How low can the lattice energy of rigid-ion Ce₂N₂O be, over all crystal structures?

Ions are modelled as classical hard spheres with central point charges: Ce⁴⁺ of radius 0.95 Å, N³⁻ of radius 1.45 Å and O²⁻ of radius 1.4 Å. Two ions that don't overlap have the energy Z_i Z_j/r, with r in Å, so the unit is e²/(4πε₀ Å), about 14.4 eV. The radii only define a model, which needn't reproduce a real compound. Bound E₀, the infimum of the Ewald energy per formula unit over all periodic arrangements with the composition Ce₂N₂O, at any density and with any cell.

Bounds are rounded outwards (lower ones down, upper ones up). Gaps come from the printed bounds.

Onsager spreads each charge over its ion's surface. By Newton's theorem no pair energy changes, and the total with the self-energies Z²/(2R) is a nonnegative field energy. So E₀ ≥ −(32/0.95 + 18/1.45 + 4/1.4)/2 ≈ −(33.6842 + 12.4138 + 2.8571)/2 ≥ −24.48. Shells of like sign may overlap, since that only lowers their repulsion. So the cations' shells can grow by δ if the anions' shrink by δ. The best δ solves 32/(0.95 + δ)² = 18/(1.45 − δ)² + 4/(1.4 − δ)², and δ = 0.36 gives E₀ ≥ −(32/1.31 + 18/1.09 + 4/1.04)/2 ≈ −(24.4275 + 16.5138 + 3.8462)/2 ≥ −22.40.

The contact distances are Ce–Ce 1.9, Ce–N 2.4, Ce–O 2.35, N–N 2.9, N–O 2.85, O–O 2.8, and the radius ratios are 0.66 and 0.68. Each structure type (or its antitype) below has its free parameters tuned within a range and is shrunk until ions touch. Only the nearest shells are listed.
type | N around Ce | O around Ce | touching, to 0.5% | volume (Å³) | E, at most
La₂O₂S (c/a = 1.4) | 4 at 2.40, 1 at 3.30 | 3 at 2.74, 6 at 4.89–4.91 | Ce–N | 81.9 | −18.35
The first is P-3m1 with a = 4.072 and c/a = 1.4, Ce at (1/3, 2/3, 0.247), N at (1/3, 2/3, 0.668), O at (0, 0, 0).
The La₂O₂S type lies 4.05 above the better smearing bound. No shells overlap in it, so all of that is field energy.

More generally, replace each pair energy by a smooth h_ij(r) that is no larger beyond contact. If the matrix of Fourier transforms ĥ_ij(k) is positive semidefinite, the sum of h over all pairs and self-pairs is a sum of squares over k, so E₀ ≥ −[2h_CeCe(0) + 2h_NN(0) + h_OO(0)]/2. A semidefinite program takes h_ij as a Gaussian-smoothed pair energy plus a polynomial in r² times a Gaussian, and interval arithmetic verifies it. Its dual is the relaxed optimum, a set of neighbour shells (uncertified, and counted only above 0.02 neighbours) that no crystal need have. Gaps are relative to the best lattice energy found.
method | N touching Ce | O touching Ce | h_CeCe(0), h_NN(0), h_OO(0) | lower bound | gap | seconds (per Gaussian width)
ionic radii | – | – | 16.842, 6.207, 2.857 | −24.48 | 33% | –
shifted radii | – | – | 12.214, 8.257, 3.846 | −22.40 | 22% | –
degree 3 | 7.21 | 2.55 | 11.216, 7.380, 3.456 | −20.33 | 11% | 0.5
degree 7 | 6.61 | 2.29 | 10.644, 7.597, 3.544 | −20.02 | 9.1% | 0.7
degree 15 | 6.56 | 2.26 | 10.398, 7.771, 3.625 | −19.99 | 8.9% | 1.3
degree 23 | 6.56 | 2.26 | 10.4008, 7.7677, 3.6229 | −19.98 | 8.9% | 2.5
So −19.98 ≤ E₀ ≤ −18.35.

nearest shells | relaxed optimum | La₂O₂S type
Ce around Ce | 11.5 at 3.38, 10.2 at 4.87 | 3 at 3.67, 3 at 3.72
N around Ce | 6.56 at 2.40, 13.8 at 4.49 | 4 at 2.40, 1 at 3.30
O around Ce | 2.26 at 2.35, 4.65 at 4.42 | 3 at 2.74, 6 at 4.89–4.91
N around N | 7.42 at 2.90, 17.1 at 4.45 | 3 at 3.03, 6 at 4.07
O around N | 3.45 at 2.85, 2.58 at 4.40 | 3 at 3.02, 3 at 4.48
O around O | 11.5 at 4.35, 2.49 at 5.66 | 6 at 4.07, 2 at 5.70
Without the hard cores between like charges, the gap grows by less than a hundredth of itself.